NH⁷⁺ at a bond length of 1.5, 4fπ state: a lower bound for an excited state, by cutting at its nodes

An electron moves around two fixed nuclei on the z axis: A, of charge 7, at z = −0.75, and B, of charge 1, at z = 0.75. Its distances are a from A and b from B. In atomic units, without the constant Coulomb energy between A and B,
  H = −∇²/2 + V, with V = −7/a − 1/b.
Use the prolate spheroidal coordinates λ = 2(a + b)/3 and μ = 2(a − b)/3, and let p = λ² − μ², so that λ ≥ 1, −1 ≤ μ ≤ 1 and V = 8μ/p − 32λ/(3p). The eigenfunctions with angular momentum 1 about the axis can be taken to be (x + iy) times a function of λ times a function of μ. E is the energy of the one with no nodes in λ and two nodes in μ, named here by its united-atom limit. Numerically, E ≈ −2.05465 (computed). The task is to prove E ≥ −2.06 without a basis set.

With the factor x + iy taken out, 1.125p(H + 2.06) acts as the sum of
  L = −(λ² − 1)∂²/∂λ² − 4λ∂/∂λ + 2.3175λ² − 12λ and
  M = −(1 − μ²)∂²/∂μ² + 4μ∂/∂μ + 9μ − 2.3175μ².
Let F be L's eigenvalue with no nodes, and G be M's with two nodes. If −2.06 is replaced by a higher energy, F + G falls, because p > 0, and it vanishes at E. So the claim is that F + G ≥ 0. Numerically F ≈ −9.5447 and G ≈ 9.5799, so the two lower bounds can afford to lose 0.0352 between them.

To bound an eigenvalue with n nodes, cut the range at any n points. Vanishing there is n conditions, so by the min–max principle the eigenvalue is at least the lowest of the pieces' own lowest eigenvalues, for functions that vanish at the cuts. Nothing is lost if the cuts are at the true nodes. By Barta's inequality, a piece's lowest eigenvalue is at least the infimum of w = Lφ/φ, or Mφ/φ, for any smooth φ that is positive inside it. Take φ to be exp(−S) times a factor that vanishes at the cuts, with separate coefficients in S on each piece. Each round works on one variable, and first tries moving its cuts, if any are free to move. If there are none, or that wins back too little of the loss, it adds a term instead. The terms to try are drawn at random from a short list, with some constants sized from the computed mean of λ. They are judged by the total over the pieces, since moving the cuts can share out a gain. Optimized values are only computed. The losses come from the printed numbers, as does the final percentage, which is rounded up.

λ needs no cut.
On λ ≥ 1, with φ = exp(−αλ),
  w = −α²(λ² − 1) + (4α − 12)λ + 2.3175λ².
The best choice is α ≈ 0.856, for which inf w ≈ −10.87.

First cut μ at the nodes of the united atom's spherical harmonic, μ = −0.45 and 0.45. With only μ in S, some piece has no bound (computed), so include μ² too.
On −1 ≤ μ ≤ −0.45, with φ = (−0.45 − μ) exp(−αμ − βμ²),
  w = 2β(1 − μ²) + (9 − 4α)μ − (8β + 2.3175)μ² − 2α(1 − μ²)/(−0.45 − μ) − 4μ/(−0.45 − μ) − 4βμ(1 − μ²)/(−0.45 − μ) − (1 − μ²)(α + 2βμ)².
The best choice is α ≈ 0.958 and β ≈ −0.189, for which inf w ≈ 1.2.
On −0.45 ≤ μ ≤ 0.45, with φ = (0.45 + μ)(0.45 − μ) exp(−αμ − βμ²),
  w = 2β(1 − μ²) + (9 − 4α)μ − (8β + 2.3175)μ² − (10μ² − 2)/((0.45 + μ)(0.45 − μ)) − 4αμ(1 − μ²)/((0.45 + μ)(0.45 − μ)) − 8βμ²(1 − μ²)/((0.45 + μ)(0.45 − μ)) − (1 − μ²)(α + 2βμ)².
The best choice is α ≈ 0.257 and β ≈ −0.306, for which inf w ≈ 9.0.
On 0.45 ≤ μ ≤ 1, with φ = (μ − 0.45) exp(−αμ − βμ²),
  w = 2β(1 − μ²) + (9 − 4α)μ − (8β + 2.3175)μ² + 2α(1 − μ²)/(μ − 0.45) + 4μ/(μ − 0.45) + 4βμ(1 − μ²)/(μ − 0.45) − (1 − μ²)(α + 2βμ)².
The best choice is α ≈ −1.29 and β ≈ 0.429, for which inf w ≈ 15.7.

Round 1. The bounds lose 1.3 on F and 8.4 on G, so work on G. The lowest piece is −1 ≤ μ ≤ −0.45. A piece's level rises as it shrinks, so adjust the cuts numerically, towards equal bounds. Rounded, the new cuts are at μ = −0.6756 and 0.0966, and inf w on the pieces is 9.495, 9.493 and 9.493.

Round 2. The bounds lose 1.3 on F and 0.087 on G, so work on F. The best S is about 0.85λ, for which w is −6.8, −9.3, −10.7, 7.6 and 133.2 at λ = 1.1, 1.7, 3, 6.1 and 12.2. Try another term in S:
  term | inf w
  1/(1 + λ) | −9.662
  λ³ | not tried, as it would send w to −∞ for large λ
  ln(λ) | −9.673
Keep 1/(1 + λ), so that S = αλ + β/(1 + λ).

Round 3. The bounds lose 0.12 on F and 0.087 on G, so work on F. The best S is about 1.23λ + 4.9/(1 + λ), for which w is −9.65, −9.56, −9.66, −4.80 and 44.26 at λ = 1.1, 1.7, 3, 6.1 and 12.2. Try another term in S:
  term | inf w
  λ² | not tried, as it would send w to −∞ for large λ
  1/λ | −9.589
  ln(λ) | −9.661
Keep 1/λ, so that S = αλ + β/(1 + λ) + γ/λ.

Round 4. The bounds lose 0.044 on F and 0.087 on G, so work on G. An attempt to move the cuts gains little. The piece whose bound is furthest below its own computed level is 0.0966 ≤ μ ≤ 1, where the best S is about 0.0842μ + 0.16μ², for which w is 20.171, 9.770, 9.505, 9.593 and 9.556 at μ = 0.14, 0.34, 0.55, 0.75 and 0.93. Try another term in S:
  term | inf w on each piece
  μ⁴ | 9.527, 9.500, 9.595
  ln(2 + μ) | 9.526, 9.502, 9.617
  μ³ | 9.528, 9.505, 9.607
  1/(2 + μ) | 9.526, 9.501, 9.620
Keep 1/(2 + μ), which has the highest total, so that S = αμ + βμ² + γ/(2 + μ).

Round 5. The bounds lose 0.044 on F and 0.079 on G, so work on G. The lowest piece is −0.6756 ≤ μ ≤ 0.0966. A piece's level rises as it shrinks, so adjust the cuts numerically, towards equal bounds. Rounded, the new cuts are at μ = −0.67635 and 0.09287, and inf w on the pieces is 9.5746, 9.5746 and 9.5747.

Round 6. The bounds lose 0.044 on F and 0.0053 on G, so work on F. The best S is about 1.2946λ + 6.72/(1 + λ) − 0.57/λ, for which w is −9.219, −9.588, −9.583, −7.208 and 26.130 at λ = 1.1, 1.7, 3, 6.1 and 12.2. Try another term in S:
  term | inf w
  λ² | not tried, as it would send w to −∞ for large λ
  ln(λ) | −9.5465
  λ³ | not tried, as it would send w to −∞ for large λ
  ln(1 + λ) | −9.5462
  ln(3 + λ) | −9.5494
Keep ln(1 + λ), so that S = αλ + β/(1 + λ) + γ/λ + δ ln(1 + λ).

The bounds are now about −9.5462 and 9.5746, whose sum is safely positive. So it is enough to prove F ≥ −9.56 and G ≥ 9.56. On each piece, try subsets of the terms, and keep the fewest that leave room for rounding. Round their coefficients one at a time, optimizing the rest again. With these rounded coefficients, each piece's inequality is one for a polynomial on an interval, and is proved by Bernstein subdivision:
  λ ≥ 1: φ = exp(−S) with S = 1.509λ + 1.5/(1 + λ) + 0.2/λ − 1.8 ln(1 + λ) gives w ≥ −9.56
  −1 ≤ μ ≤ −0.67635: φ = (−0.67635 − μ) exp(−S) with S = 3.34μ + 0.9μ² − 0.6/(2 + μ) gives w ≥ 9.56
  −0.67635 ≤ μ ≤ 0.09287: φ = (0.67635 + μ)(0.09287 − μ) exp(−S) with S = 1.123μ − 0.056μ² gives w ≥ 9.56
  0.09287 ≤ μ ≤ 1: φ = (μ − 0.09287) exp(−S) with S = 1.72μ − 0.23μ² + 8/(2 + μ) gives w ≥ 9.56
Hence F + G ≥ 0, and E ≥ −2.06, which is within 0.27% of the computed E.